Sharing out the kinetic energy in H₅⁴⁺ as an uneven chain

Nuclei 1–5, each of charge 1, are fixed on the z axis at 0, 0.5, 1.25, 2 and 2.5. An electron in ℝ³, at distances r₁, …, r₅ from them, has H = −½Δ − 1/r₁ − … − 1/r₅ in atomic units. How well do fragments of fewer than 5 nuclei bound its ground energy E from below?

Bounds are rounded outwards (lower ones down, upper ones up). Gaps, and the percentages of them closed, come from the printed bounds.

The point group D∞h makes the sites within {1,5} and {2,4} equivalent. The distances are
site | to 1 | to 2 | to 3 | to 4 | to 5
1 | 0 | 0.5 | 1.25 | 2 | 2.5
2 | 0.5 | 0 | 0.75 | 1.5 | 2
3 | 1.25 | 0.75 | 0 | 0.75 | 1.25

If H is an average of Hamiltonians with charges on fewer sites, E is at least the average of their ground energies, since H's ground state is a trial state for each of these fragments. If each fragment's weight is shared among its images under D∞h, it's enough to match the total charges 2 on {1,5}, 2 on {2,4} and 1 on {3}. Single atoms do best with charge 5 each and the weights 2/5, 2/5 and 1/5, which gives E ≥ −12.5. For more sites, a search with linear programs picks weights, and charges in steps of 0.5. Beyond pairs it skips some sets of sites, favouring the most spread out. Pairs are certified in spheroidal coordinates, larger fragments by Birman–Schwinger.

With nearest-neighbour pairs:
−½Δ − 3/r₁ − 1.5/r₂ (sites 0.5 apart) ≥ −7.429, weight 2/3
−½Δ − 3/r₂ − 3/r₃ (sites 0.75 apart) ≥ −9.400, weight 1/3
The charges add up: (2/3)(3) = 2 on {1,5}; (2/3)(1.5) + (1/3)(3) = 2 on {2,4}; (1/3)(3) = 1 on {3}. So E ≥ −(2/3)(7.429) − (1/3)(9.400) ≥ −8.086.

With all pairs:
−½Δ − 2.5/r₁ − 2.5/r₃ (sites 1.25 apart) ≥ −5.584, weight 2/5
−½Δ − 2.5/r₁ − 2.5/r₄ (sites 2 apart) ≥ −4.528, weight 2/5
−½Δ − 2.5/r₂ − 2.5/r₄ (sites 1.5 apart) ≥ −5.124, weight 1/5
The charges add up: (2/5)(2.5) + (2/5)(2.5) = 2 on {1,5}; (2/5)(2.5) + (1/5)(5) = 2 on {2,4}; (2/5)(2.5) = 1 on {3}. So E ≥ −(2/5)(5.584) − (2/5)(4.528) − (1/5)(5.124) ≥ −5.070.

With triples:
−½Δ − 0.5/r₁ − 1.5/r₂ − 2/r₄ (sites 0.5, 2, 1.5 apart) ≥ −3.458, weight 4/17
−½Δ − 2/r₁ − 1.5/r₃ − 2/r₅ (sites 1.25, 2.5, 1.25 apart) ≥ −4.524, weight 8/17
−½Δ − 2/r₂ − 1/r₃ − 2/r₄ (sites 0.75, 1.5, 0.75 apart) ≥ −5.211, weight 5/17
The charges add up: (4/17)(0.5) + (8/17)(4) = 2 on {1,5}; (4/17)(3.5) + (5/17)(4) = 2 on {2,4}; (8/17)(1.5) + (5/17)(1) = 1 on {3}. So E ≥ −(4/17)(3.458) − (8/17)(4.524) − (5/17)(5.211) ≥ −4.476.

With quadruples:
−½Δ − 1/r₁ − 1/r₂ − 1/r₃ − 1.5/r₄ (sites 0.5, 1.25, 2, 0.75, 1.5, 0.75 apart) ≥ −4.087, weight 4/13
−½Δ − 1/r₁ − 1/r₂ − 1.5/r₃ − 2/r₅ (sites 0.5, 1.25, 2.5, 0.75, 2, 1.25 apart) ≥ −4.818, weight 6/13
−½Δ − 0.5/r₁ − 1.5/r₂ − 1.5/r₄ − 0.5/r₅ (sites 0.5, 2, 2.5, 1.5, 2, 0.5 apart) ≥ −3.254, weight 2/13
−½Δ − 1/r₁ − 2/r₂ − 2/r₄ − 1/r₅ ≥ −5.650, weight 1/13
The charges add up: (4/13)(1) + (6/13)(3) + (2/13)(1) + (1/13)(2) = 2 on {1,5}; (4/13)(2.5) + (6/13)(1) + (2/13)(3) + (1/13)(4) = 2 on {2,4}; (4/13)(1) + (6/13)(1.5) = 1 on {3}. So E ≥ −(4/13)(4.087) − (6/13)(4.818) − (2/13)(3.254) − (1/13)(5.650) ≥ −4.417.

All 5 nuclei together, with 20 Sturmian shells each, give −4.3166 ≤ E ≤ −4.3155 in 0.4 s. Gaps are measured from −4.3155.
fragments | site sets tried | lower | gap/(−E) | previous gap closed | added time
atoms | 3 | −12.5 | 190% | – | –
nearest-neighbour pairs | 2 | −8.086 | 87% | 54% | 0.1 s
all pairs | 6 | −5.070 | 17% | 80% | 0.1 s
triples | 5 | −4.476 | 3.7% | 79% | 4.4 s
quadruples | 3 | −4.417 | 2.4% | 37% | 7.3 s

By weight, the chosen pairs are 1.60 apart, against 1.30 over all 10 pairs. Searching again without one pair and its equivalents takes −5.070 to −5.398 for {1,3}, −5.229 for {2,4} and −5.121 for {1,4}. The pair bound lets each fragment choose its own state, with these uncertified moments:
state | ⟨−½Δ⟩ | ⟨1/r⟩ at 1,5 | ⟨1/r⟩ at 2,4 | ⟨1/r⟩ at 3
{1,3}, charges 2.5, 2.5 | 2.92 | 1.70 | – | 1.70
{1,4}, charges 2.5, 2.5 | 2.76 | 1.46 | 1.46 | –
{2,4}, charges 2.5, 2.5 | 2.76 | – | 1.58 | –
all 5 | 1.6 | 0.925 | 1.28 | 1.54
On average they pay 2.82 of kinetic energy for 7.89 of attraction, where the real state pays 1.6 for 5.9.

The nuclei repel by at least 10.33, so the −8.086 from nearest-neighbour pairs, unlike the atoms' bound, puts this geometry above −0.5, the energy of hydrogen and 4 distant bare nuclei.